Raising a lower bound one operator at a time: 4 electrons in 4 orbitals of the molecule SCC1=CO1 with its C3–C4 bond stretched to 1.50 Å

The molecule C₃H₄OS (SMILES SCC1=CO1, with its heavy atoms numbered from the left), with its C3–C4 bond stretched from 1.27 to 1.50 Å. Bond lengths in Å: C4–O 1.70; C3–O 1.28. We keep 4 electrons in 4 localized RHF/6-31G* orbitals, and freeze the other 42. Filled in the mean field: 1 = p(C4) + p(O), 2 = π(C3–O). Empty: 3 = π*(C3–O), 4 = σ*(C4–O).

Let a_p and b_p remove an up and a down electron from orbital p, and E_pq = a_p†a_q + b_p†b_q. Then H = Σ h_pq E_pq + ½ Σ (pq|rs) (E_pq E_rs − δ_qr E_ps) is defined by these rounded integrals, with h_pq = h_qp and (pq|rs) = (qp|rs) = (rs|pq). Any others are set to zero. That can drop small repulsion integrals, apart from their mean field, which we add to h. With that and the rounding, this H is only a model of the active space. Energies are in millihartree.
h11 = −2399, h22 = −2375, h33 = −1400, h44 = −1329, h12 = 9, h13 = 134, h14 = 341, h23 = 296, h24 = −100, h34 = −22
(11|11) = 661, (11|22) = 595, (11|33) = 411, (11|44) = 468, (22|22) = 668, (22|33) = 441, (22|44) = 403, (33|33) = 548, (33|44) = 354, (44|44) = 593
(12|12) = 32, (13|13) = 23, (14|14) = 103, (23|23) = 82, (24|24) = 17, (34|34) = 7
(11|12) = −8, (11|13) = −54, (11|14) = −114, (11|23) = −96, (11|24) = 27, (11|34) = 7, (22|13) = −39, (22|14) = −119, (22|23) = −113, (22|24) = 42, (33|12) = 17, (33|13) = 18, (33|14) = −29, (33|23) = 42, (33|24) = 6, (33|34) = −5, (44|12) = −22, (44|13) = −19, (44|14) = 51, (44|23) = −27, (44|24) = −12, (44|34) = −3
(12|13) = −8, (12|14) = −4, (12|23) = 2, (12|24) = −11, (12|34) = 5, (13|14) = 22, (13|23) = 32, (13|34) = −4, (14|23) = 48, (14|24) = −27, (14|34) = −7, (23|24) = −16, (23|34) = −5, (24|34) = −2

E₀ is the lowest energy of this finite-basis H for 4 electrons with total spin 0. ⟨H⟩ is linear in the moments γ_pq = ⟨E_pq⟩ and Γ(pq|rs) = ⟨E_pq E_rs⟩ − δ_qr γ_ps, the spin-free one- and two-electron reduced density matrices (RDMs). As H is real, we can take the state to be real, with γ_pq = γ_qp and Γ(pq|rs) = Γ(rs|pq) = Γ(qp|sr). Minimizing ⟨H⟩ over all values of the moments that meet a chosen set of necessary conditions is a semidefinite program, and gives a lower bound (the variational 2-RDM method, or bootstrap).

Our operators are the excitations E_pq, the triplet excitations M_pq = √6 b_p†a_q, the singlet pairs S_pq = b_q a_p + b_p a_q, the triplet pairs T_pq = √6 a_q a_p, the hole pairs S† and T†, and c_p = √2 a_p and c†. The square roots only clear fractions. Averaging a state over all directions of its spin leaves γ and Γ unchanged, so we always do so, for trial states too. Then γ and Γ determine the averages of our operators' products. Normal ordering gives
⟨E_pq†E_rs⟩ = δ_pr γ_qs + Γ(qp|rs)
⟨M_pq†M_rs⟩ = 3δ_pr γ_qs − Γ(qp|rs) − 2Γ(qs|rp)
⟨S_pq†S_rs⟩ = Γ(pr|qs) + Γ(ps|qr)
For holes, add 2δ_pq w_rs + 2δ_rs w_pq − δ_ps w_rq − δ_rq w_ps to each Γ(pq|rs), where w = δ − γ.

The N-representability conditions that we impose are:
- Sum rules, two for the number of electrons and one for the total spin: Σ γ_pp = 4, Σ_r Γ(pq|rr) = 3γ_pq and Σ_r Γ(pr|rq) = 0.
- Box bounds: 0 ≤ γ_pp ≤ 2, 0 ≤ Γ(pp|qq) ≤ 4, and any other γ is within ±1 and Γ within ±2.
- ⟨A†A⟩ ≥ 0 for each single operator A above.
- The square O†O has ⟨O†O⟩ ≥ 0 for every real combination O of the operators in a chosen basis, so that their moment matrix ⟨A†B⟩ is positive semidefinite. It has a block for each type of operator, and the constant 1 counts as type E. Complete blocks give the P (S, T), Q (S†, T†) and G (E, M) conditions.

This H is small enough to diagonalize, so we do that first. To make a trial state, we take the main kets of the exact lowest state, and optimize and round their amplitudes. This trial state, which we don't normalize, gives an upper bound. In its kets, pq creates the singlet pair a_p†b_q† + a_q†b_p†, and pp creates a_p†b_p†.
ψ = 500|11 22⟩ − 39|11 33⟩ − 39|22 44⟩ − 20|14 23⟩ + 17|11 23⟩ + 16|12 33⟩ − 10|12 44⟩ + 10|14 22⟩ − 10|22 33⟩ − 10|22 34⟩ + 7|14 33⟩ + 6|11 34⟩ − 6|11 44⟩ + 6|23 44⟩ + 5|13 22⟩ − 4|11 24⟩ − 3|24 33⟩ + 2|13 44⟩
Its energy is U ≈ −5930.063, and its correlation energy, counted from its first ket, is 27. The orbitals hold 1.97, 1.97, 0.03 and 0.02 electrons, each rounded separately. By the gap we mean U minus the lower bound, and by a gain or loss a rise or fall of the lower bound. We also solve with complete blocks beforehand, and use that bound and E₀ to judge our progress and decide when to stop.

We start with the operators that act only within orbitals {1, 4} or {2, 3}:
Complete blocks: c, c†
Block E: 1, E11, E14, E22, E23, E32, E33, E41, E44
Block M: M11, M14, M22, M23, M32, M33, M41, M44
Block S: all but S12, S13, S24 and S34
Block S†: all but S12†, S13†, S24† and S34†
Block T: T14, T23
Block T†: T14†, T23†
The bound is then −7725.

At each step we look for single operators or small groups that would rule out the current minimizer, and shortlist them, mainly by cheap estimates that use ψ. We try each candidate by solving again, and keep the one that raises the bound most per operator. Those that we show or work through are picked afterwards: the winner, and a sample that favours large gains and violations. Choices are made before rounding, and ties or very near ties are broken arbitrarily. Gains, losses and computed bounds follow from the rounded gaps, so a very small gain or loss shows as zero. Moments, matrix entries, weights and other diagnostics are each rounded from unrounded values, so they can disagree in the last digits, or show as zero when small. Numbers are computed in floating point unless they are called proved. Proved bounds are rounded outwards, and the windows between them come from the printed numbers, as do percentages. By the minimizer we mean the optimal moments, taken near their analytic centre if they aren't unique.

The dual solution is a certificate: it writes ⟨H⟩ as the bound plus nonnegative terms, such as weighted squares. A term's slack is its value in ψ, so the slacks add up to the gap and show where the bound, or ψ, falls short. In a tight certificate, an operator's square can therefore have a large weight only if the operator nearly annihilates ψ. A certificate's split into squares isn't unique, so squares that we quote in different places can come from different splits.

Step 1. The gap is 1795. We try 35 candidates, and show 12.
Terms with most slack, taking at most one from each block: 118(2 + Γ(13|33)) has 235; 88(2 + Γ(13|32)) has 176.
(a) The minimizer has Γ(11|13) = 2 (0.02 in ψ; coefficient −108 in ⟨H⟩, counting every term with this moment), γ11 = 1.96, γ13 = −0.28, γ33 = 0.04, Γ(11|11) = 1.94, Γ(11|33) = 0.08 and Γ(13|31) = −0.04. For O = M11 + M13,
⟨O†O⟩ = [3γ11 − 3Γ(11|11)] + [3γ33 − 2Γ(11|33) − Γ(13|31)] + 2[3γ13 − 3Γ(11|13)] = 0.06 + 0.00 − 13.68 = −13.62, against less than 0.1 in ψ.
Adding M13 would constrain Γ(13|33), Γ(13|32), Γ(13|23), Γ(13|41) and 7 more, whose box-bound terms have slack 235 + 176 + 124 + 121 + 301 = 957. It gains 780.
(b) The minimizer has Γ(13|32) = −2 (0.01 in ψ; coefficient 64 in ⟨H⟩) and Γ(23|32) = 0.02. For O = E13 + E23,
⟨O†O⟩ = [γ33 + Γ(13|31)] + [γ33 + Γ(23|32)] + 2Γ(13|32) = 0.00 + 0.06 − 4.00 = −3.94, against 0.06 in ψ.
Adding E13 would constrain Γ(13|33), Γ(13|32), Γ(13|23), Γ(13|41) and 3 more, whose box-bound terms have slack 235 + 176 + 124 + 121 + 218 = 874. It gains 940.
Gains from other candidates: E21 → 254; E43 → 113; M21 → 434; M24 → 629; M34 → 237; M43 → 239; S24 → 491; S24† → 475; S34† → 166; T34 → 72.
We keep E13, which moves an electron from π*(C3–O) to p(C4) + p(O). Since E13 puts an electron into the nearly full p(C4) + p(O), it nearly annihilates ψ, and its square averages to only 0.0079 there. The new certificate has E13 in the square of E13 + 0.34 E23 − 0.22 E11 + 0.65 + …, with weight 166, and its cross terms with E13 supply −74 of the coefficient −108 of Γ(11|13) in ⟨H⟩.

Step 2. The gap is 855. We try 33 candidates, and show 10.
Terms with most slack: 78(2 − Γ(12|44)) has 155; 69(2 − Γ(24|44)) has 138; 54(2 − Γ(14|24)) has 106.
(a) The minimizer has Γ(23|42) = 2 (−0.01 in ψ; coefficient −32 in ⟨H⟩), γ33 = 0.05, γ34 = 0.03, γ44 = 0.04, Γ(23|32) = 0.01 and Γ(24|42) = 0.00. For O = E23 − E24,
⟨O†O⟩ = [γ33 + Γ(23|32)] + [γ44 + Γ(24|42)] − 2[γ34 + Γ(23|42)] = 0.06 + 0.04 − 4.06 = −3.96, against 0.06 in ψ.
Adding E24 would constrain Γ(24|44), Γ(14|24), Γ(24|33), Γ(22|24) and 3 more, whose box-bound terms have slack 138 + 106 + 84 + 77 + 87 = 492. It gains 489.
(b) The minimizer has Γ(22|24) = −2 (−0.01 in ψ; coefficient 84 in ⟨H⟩), γ22 = 1.95, γ24 = 0.24, Γ(22|22) = 1.93 and Γ(22|44) = 0.04. For O = S22† + S24†,
⟨O†O⟩ = [4 − 4γ22 + 2Γ(22|22)] + [2 − γ22 − γ44 + Γ(22|44) + Γ(24|42)] + 2[2Γ(22|24) − 2γ24] = 0.06 + 0.05 − 8.96 = −8.85, against 0.04 in ψ.
Adding S24† would constrain Γ(12|44), Γ(24|44), Γ(22|24), Γ(22|34) and 4 more, whose box-bound terms have slack 155 + 138 + 77 + 28 + 60 = 458. It gains 373.
(c) For O = M22 − M24,
⟨O†O⟩ = [3γ22 − 3Γ(22|22)] + [3γ44 − 2Γ(22|44) − Γ(24|42)] − 2[3γ24 − 3Γ(22|24)] = 0.06 + 0.04 − 13.44 = −13.34, against less than 0.1 in ψ.
Adding M24 would constrain Γ(12|44), Γ(24|44), Γ(14|24), Γ(24|33) and 7 more, whose box-bound terms have slack 155 + 138 + 106 + 84 + 197 = 680. It gains 563.
Gains from other candidates: E21, E34 and E43 → 359; E42 → 431; M43 → 162; S24 → 391; S34 → 130; S12† → 190; T34† → 11.
We keep M24, which moves an electron from σ*(C4–O) to π(C3–O) and flips its spin. Since M24 takes an electron from the nearly empty σ*(C4–O), it nearly annihilates ψ, and its square averages to only 0.016 there. The new certificate has M24 in the square of M24 − 0.2 M22 + 0.18 M14 − 0.13 M11 + …, with weight 90, and its cross terms with M24 supply −33 of the coefficient −54 of Γ(14|42) in ⟨H⟩.

Step 3. The gap is 292.4. We try 31 candidates, and show 12.
Slack in each block or other part of the certificate, leaving out any that rounds to zero: box bounds 256, single operators 2, E 18, M 9, S 2, S† 1, c 2, c† 2.
Terms with most slack: 41(2 − Γ(24|33)) has 82; 18(2 − Γ(14|43)) has 36; 16(2 − Γ(11|12)) has 32.
(a) The minimizer has Γ(12|32) = −2 (0.00 in ψ; coefficient 4 in ⟨H⟩), γ22 = 1.93, γ33 = 0.08, Γ(12|21) = −1.93 and Γ(23|32) = 0.01. For O = E12 + E23,
⟨O†O⟩ = [γ22 + Γ(12|21)] + [γ33 + Γ(23|32)] + 2Γ(12|32) = 0.00 + 0.09 − 4.00 = −3.91, against 0.06 in ψ.
Adding E12 would constrain Γ(11|12), Γ(12|33), Γ(12|14) and Γ(12|32), whose box-bound terms have slack 32 + 25 + 16 + 8 = 81. It gains 190.9.
(b) The minimizer has Γ(11|12) = 2 (0.00 in ψ; coefficient −16 in ⟨H⟩), γ11 = 1.93, γ12 = −0.06, Γ(11|11) = 1.89 and Γ(11|22) = 3.82. For O = M11 + M12,
⟨O†O⟩ = [3γ11 − 3Γ(11|11)] + [3γ22 − 2Γ(11|22) − Γ(12|21)] + 2[3γ12 − 3Γ(11|12)] = 0.12 + 0.08 − 12.36 = −12.16, against 0.1 in ψ.
Adding M12 would constrain Γ(11|12), Γ(12|33), Γ(12|14) and Γ(12|32), whose box-bound terms have slack 32 + 25 + 16 + 8 = 81. It gains 174.9.
(c) The minimizer has Γ(34|44) = −2 (0.00 in ψ; coefficient −6 in ⟨H⟩), γ34 = 0.06, γ44 = 0.06, Γ(33|44) = 0.10, Γ(34|43) = −0.06 and Γ(44|44) = 0.05. For O = M43 − M44,
⟨O†O⟩ = [3γ33 − 2Γ(33|44) − Γ(34|43)] + [3γ44 − 3Γ(44|44)] − 2[3γ34 − 3Γ(34|44)] = 0.10 + 0.03 − 12.36 = −12.23, against 0.1 in ψ.
Adding M43 would constrain Γ(24|33), Γ(14|43), Γ(14|34), Γ(23|43) and 2 more, whose box-bound terms have slack 82 + 36 + 28 + 20 + 9 = 175. It gains 156.7.
Gains from other candidates: E21 → 150.1; E43 → 163.0; M31 → 45.3; S12 → 109.5; S13 → 67.4; S34 → 124.1; S12† → 179.4; T12 → 50.9; T34 → 115.2.
We keep E12, which moves an electron from π(C3–O) to p(C4) + p(O).

Step 4. The gap is 101.5. We try 29 candidates, and show 9.
Terms with most slack: 14(2 − Γ(14|34)) has 28; 10(2 − Γ(23|43)) has 20.
(a) The minimizer has Γ(23|42) = 1.30 (−0.01 in ψ; coefficient −32 in ⟨H⟩), Γ(14|24) = 0.25 (0.04 in ψ; coefficient −54 in ⟨H⟩), γ22 = 1.93, γ44 = 0.07, Γ(14|23) = −0.29, Γ(14|41) = 0.02, Γ(23|32) = −0.02 and Γ(24|42) = 0.00. For O = E14 + 0.4 E32 − 0.4 E42,
⟨O†O⟩ = [γ44 + Γ(14|41)] + 0.16[γ22 + Γ(23|32)] + 0.16[γ22 + Γ(24|42)] + 0.8Γ(14|23) − 0.8Γ(14|24) − 0.32Γ(23|42) = 0.090 + 0.306 + 0.309 − 0.232 − 0.200 − 0.416 = −0.143, against 0.51 in ψ.
Adding E42 gains 9.1.
(b) The minimizer has Γ(23|43) = 2 (0.00 in ψ; coefficient −10 in ⟨H⟩), γ33 = 0.12 and Γ(34|43) = −0.07. For O = E23 − E34,
⟨O†O⟩ = [γ33 + Γ(23|32)] + [γ44 + Γ(34|43)] − 2Γ(23|43) = 0.10 + 0.00 − 4.00 = −3.90, against 0.05 in ψ.
Adding E34 would constrain Γ(14|34), Γ(23|43), Γ(34|44) and Γ(11|34), whose box-bound terms have slack 28 + 20 + 8 + 1 = 57. It gains 64.9.
Gains from other candidates: E24 → 13.9; M13 → 16.1; M34 → 56.8; M43 → 58.2; S13 → 33.6; S24† → 27.8; T12† → 8.8.
We keep E34, which moves an electron from σ*(C4–O) to π*(C3–O).

If a square averages to −v at the minimizer, forcing it up to zero should raise the bound by about kv²/2, where k is its stiffness. A new operator often gains more than that, since it allows other squares too. One extra solve gives the stiffness of every square: 1/k = gᵀ(∇²Φ)⁻¹g, where g is the gradient of that average with respect to the independent moments, and Φ = −μ Σ log det is the interior-point solver's barrier, summed over the blocks and scalar inequalities, at the central path's point with μ = gap/200. These estimates can be a poor guide, so we leave them out at steps where box bounds account for much of the gap.

Step 5. The gap is 36.6. We try 29 candidates, and show 11.
Slack by part: single operators 0.2, E 21.3, M 8.7, S 1.6, S† 0.6, T 0.1, T† 0.1, c 1.7, c† 2.3.
Terms with most slack: the square of E13 + 0.76 E14 + 0.63 E23 + 1.27 + … with weight 100 has 16; the square of M24 − 0.34 M11 − 0.31 M22 − 0.13 M33 + … with weight 94 has 7.
(a) The minimizer has Γ(13|23) = −0.36 (−0.06 in ψ; coefficient 64 in ⟨H⟩), Γ(11|22) = 3.80, Γ(12|21) = −1.91 and Γ(33|33) = 0.03. For O = S33 + 0.3 S12,
⟨O†O⟩ = 2Γ(33|33) + 0.09[Γ(11|22) + Γ(12|21)] + 1.2Γ(13|23) = 0.06 + 0.17 − 0.43 = −0.20, against 0.14 in ψ.
Adding S12 would give the enlarged matrix the lowest eigenvalue −0.34, whose eigenvector's square has stiffness 100, which suggests a gain of 5.8. It gains 11.0.
(b) The minimizer has Γ(14|42) = 0.11 (−0.01 in ψ; coefficient −54 in ⟨H⟩), Γ(14|24) = 0.24 (0.04 in ψ; coefficient −54 in ⟨H⟩), γ11 = 1.91, γ44 = 0.07, Γ(14|14) = −0.24, Γ(14|41) = 0.02 and Γ(24|42) = −0.02. For O = E24 − 0.9 E14 − 0.2 E41,
⟨O†O⟩ = [γ44 + Γ(24|42)] + 0.81[γ44 + Γ(14|41)] + 0.04[γ11 + Γ(14|41)] − 1.8Γ(14|42) − 0.4Γ(14|24) + 0.36Γ(14|14) = 0.050 + 0.073 + 0.077 − 0.198 − 0.096 − 0.086 = −0.180, against 0.053 in ψ.
Adding E24 would give eigenvalue −0.24 and stiffness 200, so we expect 5.8. It gains 14.1.
Gains from other candidates: M12 → 9.5; M42 → 2.4; M43 → 6.6; S12† → 10.1; S24† → 9.7; T24 → 2.7; T34 → 0.7; T12† → 0.7; T24† → 4.0.
We keep E24, which moves an electron from σ*(C4–O) to π(C3–O).

Step 6. The gap is 22.54. We try 27 candidates, and show 11.
Terms with most slack: the square of E13 − 0.4 E11 + 0.4 E14 + 1.28 + … with weight 140 has 14.
(a) The minimizer has Γ(13|23) = −0.36 (−0.06 in ψ; coefficient 64 in ⟨H⟩), Γ(11|22) = 3.83 (3.91 in ψ), γ11 = 1.93, γ22 = 1.97, γ33 = 0.06, Γ(12|21) = −1.93 and Γ(33|33) = 0.02. For O = S12† + 0.2 S33†,
⟨O†O⟩ = [2 − γ11 − γ22 + Γ(11|22) + Γ(12|21)] + 0.04[4 − 4γ33 + 2Γ(33|33)] + 0.8Γ(13|23) = 0.000 + 0.152 − 0.288 = −0.136, against 0.12 in ψ.
Adding S12† would give eigenvalue −0.18 and stiffness 240, so we expect 3.9. It gains 8.07.
(b) For O = S33 + 0.3 S12,
⟨O†O⟩ = 2Γ(33|33) + 0.09[Γ(11|22) + Γ(12|21)] + 1.2Γ(13|23) = 0.04 + 0.17 − 0.43 = −0.22, against 0.14 in ψ.
Adding S12 would give eigenvalue −0.28 and stiffness 130, so we expect 5.1. It gains 9.39.
(c) The minimizer has γ33 = 0.063, Γ(13|31) = 0.03, Γ(13|41) = 0.05, Γ(14|23) = −0.18, Γ(14|41) = 0.01 and Γ(23|32) = −0.028. For O = E23 + 0.2 E31 + 0.1 E41,
⟨O†O⟩ = [γ33 + Γ(23|32)] + 0.04[γ11 + Γ(13|31)] + 0.01[γ11 + Γ(14|41)] + 0.4Γ(13|23) + 0.2Γ(14|23) + 0.04Γ(13|41) = 0.035 + 0.078 + 0.019 − 0.144 − 0.036 + 0.002 = −0.046, against 0.076 in ψ.
Adding E31 would give eigenvalue −0.083 and stiffness 1300, so we expect 4.5. It gains 9.66.
Gains from other candidates: E21 → 3.57; E43 → 1.18; M13 → 7.89; M21 → 1.30; M43 → 0.79; S13 → 2.97; S24 → 0.69; S13† → 1.45.
We keep E31, which moves an electron from p(C4) + p(O) to π*(C3–O).

Step 7. The gap is 12.88. We try 26 candidates, and show 11.
Slack by part: E 8.6, M 2.7, S 1.1, S† 0.3, T 0.1, T† 0.1.
(a) The minimizer has Γ(11|12) = −0.021 (−0.004 in ψ; coefficient −16 in ⟨H⟩) and Γ(13|23) = −0.15 (−0.06 in ψ; coefficient 64 in ⟨H⟩). For A = S12†, B = S11† and C = S33†,
⟨A†A⟩ = 2 − γ11 − γ22 + Γ(11|22) + Γ(12|21) = 0.00
⟨A†B⟩ = −2γ12 + 2Γ(11|12) = −0.055, ⟨B†B⟩ = 4 − 4γ11 + 2Γ(11|11) = 0.04
⟨A†C⟩ = 2Γ(13|23) = −0.31, ⟨B†C⟩ = 2Γ(13|13) = −0.08, ⟨C†C⟩ = 4 − 4γ33 + 2Γ(33|33) = 3.88
So O = A + 0.6B + 0.1C has ⟨O†O⟩ = −0.084, against 0.025 in ψ.
Adding S12† would give eigenvalue −0.069 and stiffness 1000, so we expect 2.4. It gains 3.97.
(b) The minimizer has Γ(14|24) = 0.15 (0.04 in ψ; coefficient −54 in ⟨H⟩) and Γ(24|24) = −0.11 (−0.02 in ψ; coefficient 17 in ⟨H⟩). For A = E24, B = E14, C = E41 and D = E42,
⟨A†A⟩ = γ44 + Γ(24|42) = 0.0155
⟨A†B⟩ = Γ(14|42) = −0.0150, ⟨B†B⟩ = γ44 + Γ(14|41) = 0.047
⟨A†C⟩ = Γ(14|24) = 0.152, ⟨B†C⟩ = Γ(14|14) = −0.186, ⟨C†C⟩ = γ11 + Γ(14|41) = 1.97
⟨A†D⟩ = Γ(24|24) = −0.107, ⟨B†D⟩ = Γ(14|24) = 0.152, ⟨C†D⟩ = γ12 + Γ(14|42) = −0.01, ⟨D†D⟩ = γ22 + Γ(24|42) = 1.95
So O = A − 0.3B − 0.1C + 0.08D has ⟨O†O⟩ = −0.0049, against 0.023 in ψ.
Adding E42 would give eigenvalue −0.022 and stiffness 6100, so we expect 1.5. It gains 2.84.
Gains from other candidates: M12 → 1.62; M13 → 3.47; M31 → 1.94; M34 → 2.14; M43 → 1.28; S12 → 3.90; S13 → 1.84; S34† → 0.28; T24 → 1.25.
We keep S12†, which puts a singlet pair into p(C4) + p(O) and π(C3–O). To see why S12† and S33† go together, note that S12†|12 33⟩ = −S33†|11 22⟩. These kets have amplitudes 16 and 500 in ψ, so they cancel in S12† + 0.032 S33†. Its square averages to 0.0055 in ψ, against 0.0094 for S12† alone. The new certificate has S12† in the square of S12† + 0.23 S11† − 0.2 S23† + 0.05 S33† + …, with weight 112, and its cross terms with S12† supply −45 of the coefficient −78 of Γ(13|22) in ⟨H⟩.

Step 8. The gap is 8.91. We try 25 candidates, and show 12.
Slack by part: E 6.2, M 1.0, S 0.4, S† 1.3.
Terms with most slack: the square of E14 + 0.72 E13 − 0.69 E11 + 2.62 + … with weight 65 has 3.7; the square of S12† − 0.41 S22† + 0.23 S11† − 0.04 S44† + … with weight 87 has 1.1; the square of M14 + 0.5 M11 + 0.44 M22 − 0.44 M24 + … with weight 70 has 0.9.
(a) The minimizer has Γ(12|14) = 0.10 (0.00 in ψ; coefficient −8 in ⟨H⟩), γ11 = 1.96, γ44 = 0.03, Γ(12|21) = −1.94 and Γ(14|41) = 0.01. For O = E21 − 0.9 E14,
⟨O†O⟩ = [γ11 + Γ(12|21)] + 0.81[γ44 + Γ(14|41)] − 1.8Γ(12|14) = 0.020 + 0.032 − 0.180 = −0.128, against 0.046 in ψ.
Adding E21 would give eigenvalue −0.093 and stiffness 150, so we expect 0.65. It gains 2.28.
(b) The minimizer has Γ(14|34) = 0.16 (0.00 in ψ; coefficient −14 in ⟨H⟩) and Γ(11|13) = 0.038 (0.016 in ψ; coefficient −108 in ⟨H⟩). For A = S11†, B = S13† and C = S44†,
⟨A†A⟩ = 4 − 4γ11 + 2Γ(11|11) = 0.04
⟨A†B⟩ = −2γ13 + 2Γ(11|13) = 0.054, ⟨B†B⟩ = 2 − γ11 − γ33 + Γ(11|33) + Γ(13|31) = 0.03
⟨A†C⟩ = 2Γ(14|14) = −0.35, ⟨B†C⟩ = 2Γ(14|34) = 0.31, ⟨C†C⟩ = 4 − 4γ44 + 2Γ(44|44) = 3.91
So O = A − B + 0.2C has ⟨O†O⟩ = −0.15, against 0.077 in ψ.
Adding S13† would give eigenvalue −0.081 and stiffness 510, so we expect 1.7. It gains 1.74.
Gains from other candidates: E42 → 1.78; M13 → 1.25; M31 → 0.33; M43 → 1.03; S12 → 0.91; S13 → 1.59; S24 → 0.73; S34 → 0.88; S34† → 2.14; T13† → 0.75.
We keep E21, which moves an electron from p(C4) + p(O) to π(C3–O). The new certificate has E21 in the square of E33 + 0.75 E21 + 0.3 E12 − 1.62 + …, with weight 62, and its cross terms with E21 supply 28 of the coefficient 32 of Γ(12|12) in ⟨H⟩.

Step 9. The gap is 6.63. We try 20 candidates, and show 7.
Slack by part: E 3.9, M 0.6, S 0.6, S† 1.5.
The off-diagonal moments that lower the minimizer's energy most, relative to ψ, are γ24 = 0.017 (−0.011 in ψ; coefficient −200 in ⟨H⟩), γ13 = −0.004 (0.014 in ψ; coefficient 268 in ⟨H⟩) and Γ(14|22) = 0.083 (0.063 in ψ; coefficient −238 in ⟨H⟩).
add | lowest eigenvector of the enlarged matrix | eigenvalue −v | eigenvector's square in ψ | k | kv²/2 | gain
E42 | 0.5 E23 + 0.5 E14 − 0.4 E24 − 0.09 E42 + … | −0.017 | 0.010 | 9800 | 1.4 | 2.49
E43 | 0.7 E14 − 0.7 E43 − 0.09 E44 + 0.06 E33 + … | −0.13 | 0.013 | 140 | 1.2 | 1.31
M12 | 0.5 M12 + 0.5 M33 − 0.4 M11 − 0.4 M44 + … | −0.014 | 0.016 | 890 | 0.09 | 0.11
M34 | 0.7 M34 − 0.5 M14 − 0.3 M44 − 0.3 M23 + … | −0.091 | 0.055 | 200 | 0.83 | 0.77
M42 | 0.6 M23 + 0.6 M14 − 0.5 M24 + 0.08 M42 + … | −0.041 | 0.027 | 1300 | 1.1 | 2.04
M43 | 0.7 M14 + 0.7 M43 + 0.09 M11 − 0.07 M44 + … | −0.39 | 0.030 | 14 | 1.1 | 1.03
S13 | 0.7 S44 − 0.7 S13 + 0.07 S14 + 0.06 S11 + … | −0.27 | 0.011 | 32 | 1.2 | 1.23
We keep E42, which moves an electron from π(C3–O) to σ*(C4–O).

Step 10. The gap is 4.14. We try 19 candidates, and show 8.
Slack by part: E 2.28, M 0.46, S 0.50, S† 0.90.
(a) The minimizer has Γ(14|34) = 0.14 (0.00 in ψ; coefficient −14 in ⟨H⟩), γ33 = 0.03, γ44 = 0.03, Γ(11|44) = 0.01, Γ(14|41) = 0.01, Γ(33|44) = 0.01 and Γ(34|43) = 0.00. For O = M14 + M43,
⟨O†O⟩ = [3γ44 − 2Γ(11|44) − Γ(14|41)] + [3γ33 − 2Γ(33|44) − Γ(34|43)] − 6Γ(14|34) = 0.06 + 0.07 − 0.84 = −0.71, against 0.11 in ψ.
Adding M43 would give eigenvalue −0.38 and stiffness 15, so we expect 1.1. It gains 0.99.
(b) The minimizer has Γ(11|33) = 0.04, Γ(13|31) = −0.02 and Γ(44|44) = 0.02. For O = S13 − S44,
⟨O†O⟩ = [Γ(11|33) + Γ(13|31)] + 2Γ(44|44) − 4Γ(14|34) = 0.02 + 0.04 − 0.56 = −0.50, against 0.050 in ψ.
Adding S13 would give eigenvalue −0.26 and stiffness 33, so we expect 1.1. It gains 1.12.
(c) The minimizer has Γ(14|34) = 0.14 (0.00 in ψ; coefficient −14 in ⟨H⟩) and γ13 = 0.002 (0.014 in ψ; coefficient 268 in ⟨H⟩). For A = S11†, B = S13† and C = S44†,
⟨A†A⟩ = 4 − 4γ11 + 2Γ(11|11) = 0.031
⟨A†B⟩ = −2γ13 + 2Γ(11|13) = 0.023, ⟨B†B⟩ = 2 − γ11 − γ33 + Γ(11|33) + Γ(13|31) = 0.024
⟨A†C⟩ = 2Γ(14|14) = −0.33, ⟨B†C⟩ = 2Γ(14|34) = 0.27, ⟨C†C⟩ = 4 − 4γ44 + 2Γ(44|44) = 3.92
So O = A − B + 0.1C has ⟨O†O⟩ = −0.072, against 0.019 in ψ.
Adding S13† would give eigenvalue −0.045 and stiffness 540, so we expect 0.55. It gains 0.80.
Gains from other candidates: E43 → 0.97; M34 → 0.68; M42 → 0.71; S12 → 0.75; S34 → 0.52.
We keep S13, which takes a singlet pair from p(C4) + p(O) and π*(C3–O).

Step 11. The gap is 3.02. We try 18 candidates.
Slack by part: E 1.36, M 0.44, S 0.32, S† 0.90.
Off the diagonal, the energy is lowered most by γ13 = 0.006 (0.014 in ψ; coefficient 268 in ⟨H⟩), Γ(14|22) = 0.072 (0.063 in ψ; coefficient −238 in ⟨H⟩) and Γ(13|14) = −0.07 (−0.04 in ψ; coefficient 44 in ⟨H⟩).
As a check, we then solve for each operator not yet in block E, with these gains: E43 → 0.14.
And for each not yet in block M: M12 → 0.01; M13 → 0.38; M21 → 0.08; M31 → 0.33; M34 → 0.01; M42 → 0.67; M43 → 0.02.
And for each not yet in block S: S12 → 0.53; S24 → 0.01; S34 → 0.21.
And for each not yet in block S†: S13† → 0.24; S24† → 0.20; S34† → 1.01.
And for each not yet in block T: T12 → 0.00; T13 → 0.14; T24 → 0.13; T34 → 0.00.
And for each not yet in block T†: T12† → 0.00; T13† → 0.13; T24† → 0.14; T34† → 0.00.
The best of these is also the best of our candidates. We keep S34†, which puts a singlet pair into π*(C3–O) and σ*(C4–O). Note that S12†|14 23⟩ = S34†|11 22⟩. These kets have amplitudes −20 and 500 in ψ, so they cancel in S12† + 0.04 S34†. Its square averages to 0.0064 in ψ, against 0.0094 for S12† alone. The new certificate has S34† in the square of S12† + 0.56 S11† − 0.17 S14† + 0.06 S34† + …, with weight 89, and its cross terms with S34† supply 12 of the coefficient 44 of Γ(13|14) in ⟨H⟩.

Step 12. The gap is 2.010. We try 18 candidates, and show 13.
Terms with most slack: the square of E14 + 0.69 E23 − 0.41 E24 + 1.16 + … with weight 163 has 0.5; the square of M14 + 0.5 M22 − 0.49 M24 + 0.48 M11 + … with weight 60 has 0.36; the square of S33 + 0.5 S13 + 0.39 S23 − 0.22 S44 + … with weight 37 has 0.27.
(a) The minimizer has Γ(14|24) = 0.062 (0.038 in ψ; coefficient −54 in ⟨H⟩) and Γ(14|14) = −0.162 (−0.150 in ψ; coefficient 103 in ⟨H⟩). For A = M14, B = M24, C = M41 and D = M42,
⟨A†A⟩ = 3γ44 − 2Γ(11|44) − Γ(14|41) = 0.0470
⟨A†B⟩ = −2Γ(12|44) − Γ(14|42) = −0.0058, ⟨B†B⟩ = 3γ44 − 2Γ(22|44) − Γ(24|42) = 0.031
⟨A†C⟩ = −3Γ(14|14) = 0.486, ⟨B†C⟩ = −3Γ(14|24) = −0.186, ⟨C†C⟩ = 3γ11 − 2Γ(11|44) − Γ(14|41) = 5.90
⟨A†D⟩ = −3Γ(14|24) = −0.186, ⟨B†D⟩ = −3Γ(24|24) = 0.17, ⟨C†D⟩ = 3γ12 − 2Γ(12|44) − Γ(14|42) = −0.01, ⟨D†D⟩ = 3γ22 − 2Γ(22|44) − Γ(24|42) = 5.88
So O = A − 0.5B − 0.1C + 0.05D has ⟨O†O⟩ = −0.0086, against 0.0088 in ψ.
Adding M42 would give eigenvalue −0.010 and stiffness 11000, so we expect 0.55. It gains 0.689.
(b) The minimizer has Γ(23|23) = −0.1635 (−0.151 in ψ; coefficient 82 in ⟨H⟩), Γ(13|23) = −0.0731 (−0.062 in ψ; coefficient 64 in ⟨H⟩), Γ(11|22) = 3.91, Γ(12|21) = −1.95, Γ(12|22) = 0.00, Γ(22|22) = 1.96 and Γ(33|33) = 0.0178. For O = S33 + 0.08 S22 + 0.07 S12,
⟨O†O⟩ = 2Γ(33|33) + 0.0128Γ(22|22) + 0.0049[Γ(11|22) + Γ(12|21)] + 0.32Γ(23|23) + 0.28Γ(13|23) + 0.0224Γ(12|22) = 0.0356 + 0.0251 + 0.0096 − 0.0523 − 0.0205 + 0.0000 = −0.0025, against 0.0042 in ψ.
Adding S12 would give eigenvalue −0.014 and stiffness 3700, so we expect 0.36. It gains 0.552.
Gains from other candidates: M12 and M21 → 0.387; M13 → 0.194; M21 → 0.133; M31 → 0.124; M34 → 0.026; S24 → 0.032; S34 → 0.035; S13† → 0.190; T24 → 0.261; T13† → 0.261; T24† → 0.226.
We keep M42, which moves an electron from π(C3–O) to σ*(C4–O) and flips its spin.

Step 13. The gap is 1.321. We try 19 candidates, and show 6.
Terms with most slack: the square of E23 + 0.82 E14 + 0.48 E13 + 0.86 + … with weight 121 has 0.35; the square of S33 + 0.47 S23 + 0.44 S13 − 0.13 S44 + … with weight 32 has 0.22.
add | eigenvector | −v | in ψ | k | kv²/2 | gain
M31 | 0.9 M23 + 0.2 M24 + 0.2 M14 − 0.04 M31 + … | −0.0063 | 0.0013 | 4800 | 0.10 | 0.159
M34 | 0.5 M44 − 0.4 M22 − 0.4 M33 + 0.4 M34 + … | −0.0021 | 0.0067 | 1100 | 0.002 | 0.003
M43 | 0.8 M23 − 0.3 M33 + 0.3 M11 + 0.2 M43 + … | −0.0014 | 0.0049 | 4100 | 0.004 | 0.012
S12 | 0.9 S33 − 0.4 S44 + 0.3 S23 + 0.07 S12 + … | −0.0076 | 0.00039 | 6600 | 0.19 | 0.268
T13 | 0.7 T23 + 0.6 T14 + 0.4 T13 | −0.0065 | 0.00062 | 4600 | 0.10 | 0.107
T24† | 0.7 T14† + 0.6 T23† − 0.4 T24† | −0.0065 | 0.00062 | 4600 | 0.10 | 0.107
We keep S12, which takes a singlet pair from p(C4) + p(O) and π(C3–O). The new certificate has S12 in the square of S33 + 0.4 S23 + 0.27 S13 + 0.05 S12 + …, with weight 52, and its cross terms with S12 supply 11 of the coefficient 64 of Γ(13|23) in ⟨H⟩.

Step 14. The gap is 1.053. We try 18 candidates, and show 6.
Slack by part: E 0.69, M 0.17, S 0.06, S† 0.13.
add | eigenvector | −v | in ψ | k | kv²/2 | gain
E43 | 0.5 E43 − 0.4 E23 + 0.4 E12 + 0.4 E34 + … | −0.0035 | 0.0027 | 6200 | 0.038 | 0.040
M12, M21 | 0.5 M33 − 0.5 M44 + 0.4 M21 − 0.4 M11 + … | −0.010 | 0.0010 | 2600 | 0.13 | 0.128
M13 | 0.7 M13 − 0.5 M24 − 0.4 M33 + 0.3 M11 + … | −0.0090 | 0.0047 | 920 | 0.037 | 0.058
S13† | 0.7 S12† + 0.6 S11† − 0.4 S13† − 0.09 S14† + … | −0.0038 | 0.0011 | 10000 | 0.072 | 0.186
T24 | 0.7 T14 + 0.5 T23 − 0.4 T24 | −0.0063 | 0.00088 | 6200 | 0.12 | 0.145
T13† | 0.7 T23† + 0.5 T14† + 0.4 T13† | −0.0063 | 0.00088 | 6200 | 0.12 | 0.145
We keep S13†, which puts a singlet pair into p(C4) + p(O) and π*(C3–O).

Step 15. The gap is 0.867. We try 17 candidates, and show 8.
Terms with most slack: the square of E14 + 0.9 E23 + 0.39 E13 + 0.8 + … with weight 137 has 0.34; the square of M33 − 0.97 M23 + 0.48 M22 + 0.35 M24 + … with weight 10 has 0.09.
add | eigenvector | −v | in ψ | k | kv²/2 | gain
E43 | 0.5 E43 + 0.5 E34 + 0.4 E12 + 0.3 E21 + … | −0.0032 | 0.0031 | 7400 | 0.038 | 0.032
M12, M21 | 0.5 M33 − 0.5 M44 + 0.4 M21 − 0.4 M11 + … | −0.010 | 0.0008 | 3200 | 0.16 | 0.143
M13 | 0.6 M13 − 0.6 M24 + 0.3 M14 − 0.3 M33 + … | −0.0062 | 0.0030 | 950 | 0.018 | 0.019
S24 | 0.5 S33 − 0.5 S44 + 0.4 S13 − 0.3 S24 + … | −0.0010 | 0.0016 | 7600 | 0.004 | 0.010
T13 | 0.7 T14 + 0.6 T23 + 0.4 T13 | −0.0071 | 0.00070 | 6000 | 0.15 | 0.115
T24 | 0.7 T14 + 0.6 T23 − 0.4 T24 | −0.0068 | 0.00094 | 6200 | 0.14 | 0.155
T13† | 0.7 T23† + 0.6 T14† + 0.4 T13† | −0.0068 | 0.00094 | 6200 | 0.14 | 0.155
T24† | 0.7 T23† + 0.6 T14† − 0.4 T24† | −0.0071 | 0.00070 | 6000 | 0.15 | 0.115
We keep T24, which takes a triplet pair from π(C3–O) and σ*(C4–O).

With 15 operators added, the bound is −5930.775 and the gap is 0.712. We stop here, because little is left to gain in this way.

To judge what completing one block would gain, we can add up kv²/2 over the negative eigenvectors that it would have at the last minimizer:
block | lowest eigenvalue | Σ kv²/2 | gain
E | −0.0043 | 0.081 | 0.119
M | −0.011 | 0.072 | 0.134
S | −0.0047 | 0.016 | 0.048
S† | −0.0041 | 0.014 | 0.047
T | −0.0030 | 0.053 | 0.069
T† | −0.0030 | 0.053 | 0.069
Completing every block, which gives all of P, Q and G, would leave a gap of 0.479. Adding the T1 and T2 conditions as well, ⟨O†O + OO†⟩ ≥ 0 for every cubic O, would leave 0.058.

To see which of the first 14 choices still matter, we take each out of the final basis in turn:
operators | gain when added | loss if removed now
E13 | 940 | 2.079
M24 | 563 | 0.804
E12 | 190.9 | 0.343
E34 | 64.9 | 22.37
E24 | 14.1 | 4.67
E31 | 9.66 | 1.949
S12† | 3.97 | 1.061
E21 | 2.28 | 0.449
E42 | 2.49 | 1.017
S13 | 1.12 | 0.317
S34† | 1.01 | 1.006
M42 | 0.689 | 0.274
S12 | 0.268 | 0.348
S13† | 0.186 | 0.196

The sum-of-squares certificate for the conditions that we chose, rounded to rational numbers and verified in exact arithmetic, proves E₀ ≥ −5930.776. These are some of its main squares:
weight | operator | slack
247 | E14 − 0.27 E24 − 0.25 E22 + 0.67 + … | 0.20
177 | E23 − 0.2 E11 + 0.2 E13 + 0.29 + … | 0.14
107 | E33 + 0.85 E22 + 0.4 E21 − 1.9 + … | 0.04
87 | M14 + 0.47 M22 + 0.42 M11 − 0.41 M24 + … | 0.04
73 | S22† − 0.35 S23† + 0.07 S33† − 0.05 S13† + … | 0.04
64 | S33 + 0.36 S23 + 0.15 S13 + 0.07 S22 + … | 0.01
The sum E22 + E33 counts the electrons in π(C3–O) and π*(C3–O) together, and that number fluctuates much less than its parts: its variance is 0.0064 in ψ, against 0.044 for E33 alone.

With the trial state, we have proved −5930.776 ≤ E₀ ≤ −5930.063, a window of 0.713, or 2.6% of ψ's correlation energy. Our earlier diagonalization gave E₀ ≈ −5930.121, so the lower bound is off by 0.655 and the upper by 0.058.